A Landau-level droplet of nine bosons at L = 29 with V₀ and V₂ repulsion: bounds from smaller clusters

Nine bosons in the plane are restricted to one Landau level, with orbitals of angular momentum 0, 1, 2, … and total angular momentum L = 29, which leaves 2,592 states. A pair of relative angular momentum m (even) has the energy V_m = 1 at m = 0, 0.25 at m = 2 and 0 beyond. Bound the least interaction energy E.

Bounds are rounded outwards (lower ones down, upper ones up), the certificate's constant down, and the first term of each S(x) up. Gaps come from the printed numbers.

The energy is Σ V_m n_m, where n_m ≥ 0 is the mean number of pairs with that m, so conditions on the n_m bound it from below. The m of the 36 pairs sum to 9/2 times the part of L that isn't in the centre of mass, so Σ m n_m ≤ 9·29/2 = 130.5, a mean m ≤ 29/8. The optimum, on the convex hull of V_m, is n₂ = 6.75 and n₄ = 29.25, with V₂ = 0.25 and V₄ = 0, so E ≥ 6.75·0.25 + 29.25·0 → 1.68.

The guiding-centre structure factor at wave number √x is a mean square. Averaged over directions, that says S(x) = 4.5 exp(x/2) + Σ n_m L_m(x) ≥ 0, with Laguerre's L_m. With the first term rounded up, that optimum has S(1) ≈ 7.42 + 6.75·(−0.500) + 29.25·(−0.625) ≈ −14.2. Imposing it at 19 points up to x = 5 gives 7.82, at n₀ ≈ 6.12, n₂ ≈ 6.84, n₄ ≈ 18.94 and n₁₀ ≈ 4.11 (rounded afterwards). The rounded certificate is V_m ≥ 0.5369 − 0.0636 m + 0.326 L_m(0.8) + 0.137 L_m(1) for m = 0, 2, …, 28, so E ≥ 36·0.5369 − 0.0636·130.5 − 0.326·6.72 − 0.137·7.42 ≥ 7.82.

Clusters give another bound. Let e_k(M) be the least energy of k particles with angular momentum M. Any k of the nine have the same energy per pair as the whole, and a mean internal M ≤ 29(k − 1)/8, so the lower convex hull of e_k over all M ≤ 29 bounds that energy. Only M near the mean are listed, but the hull also takes in the others, bounded by diagonalization or by the hull for k − 1.
k = 3, mean M ≤ 29/4: for M = 3 to 12, e₃ ≥ 1.3125, 1.3125, 1.0312, 0.4367, 0.4367, 0.4367, 0.104, 0.104, 0.104, 0. The hull rests on M = 6 and 9, so E ≥ (36/3)·[(7/12)·0.4367 + (5/12)·0.104] ≥ 3.57.
k = 4, mean M ≤ 87/8: for M = 6 to 15, e₄ ≥ 2.2544, 1.9634, 1.4992, 1.4992, 1.3374, 1.2093, 0.6725, 0.6725, 0.6315, 0.5644. The hull rests on M = 8 and 12, so E ≥ (36/6)·[(9/32)·1.4992 + (23/32)·0.6725] ≥ 5.43.
k = 5, mean M ≤ 29/2: for M = 10 to 19, e₅ ≥ 2.9793, 2.9793, 2.5321, 2.2761, 2.1736, 1.7794, 1.6913, 1.6519, 1.5082, 1.4461. The hull rests on M = 10 and 15, so E ≥ (36/10)·[(1/10)·2.9793 + (9/10)·1.7794] ≥ 6.83.
k = 6, mean M ≤ 145/8: for M = 14 to 23, e₆ ≥ 4.4021, 3.9824, 3.681, 3.6327, 3.2247, 3.1991, 2.756, 2.663, 2.4944, 2.4266. The hull rests on M = 16 and 20, so E ≥ (36/15)·[(15/32)·3.681 + (17/32)·2.756] ≥ 7.65.
k = 7, mean M ≤ 87/4: for M = 17 to 26, e₇ ≥ 6.3163, 5.7825, 5.5074, 5.3813, 4.9718, 4.6958, 4.5651, 4.1994, 4.0179, 3.9054. The hull rests on M = 19 and 22, so E ≥ (36/21)·[(1/12)·5.5074 + (11/12)·4.6958] ≥ 8.16.

From above, the best single configuration, in the orbitals 1⁴ 5⁵ (exponents are occupations), has n₀, n₂, …, n₁₄ ≈ 9.21, 10.62, 7.42, 4.92, 1.37, 2.46, 0, 0 and, from all its unrounded n_m, E ≤ 11.87. Diagonalization gives 6.09, 11.26, 9.85, 3.45, 3.25, 1.70, 0.37, 0.03 and E ≤ 8.91.
bound | largest matrix | E ≥ | gap/8.91 | time
pairs | 1 | 1.68 | 81% | –
pairs and S(x) | 1 | 7.82 | 12% | 7 ms
k = 3 | 19 | 3.57 | 60% | 10 ms
k = 4 | 54 | 5.43 | 39% | 20 ms
k = 5 | 221 | 6.83 | 23% | 30 ms
k = 6 | 1057 | 7.65 | 14% | 1 s
k = 7 | 1367 | 8.16 | 8.4% | 1 s

For L = 26 to 31, the best of these methods, rerun at each L (reaching k = 8, 8, 7, 7, 6 and 6, with clusters capped at 1,600 states), put E in [9.57, 10.05], [9.19, 9.55], [8.51, 9.18], [8.16, 8.91], [7.53, 8.62], [7.25, 8.47]. So it falls strictly on reaching L = 27 and 28, where the lowest state can't be a centre-of-mass excitation.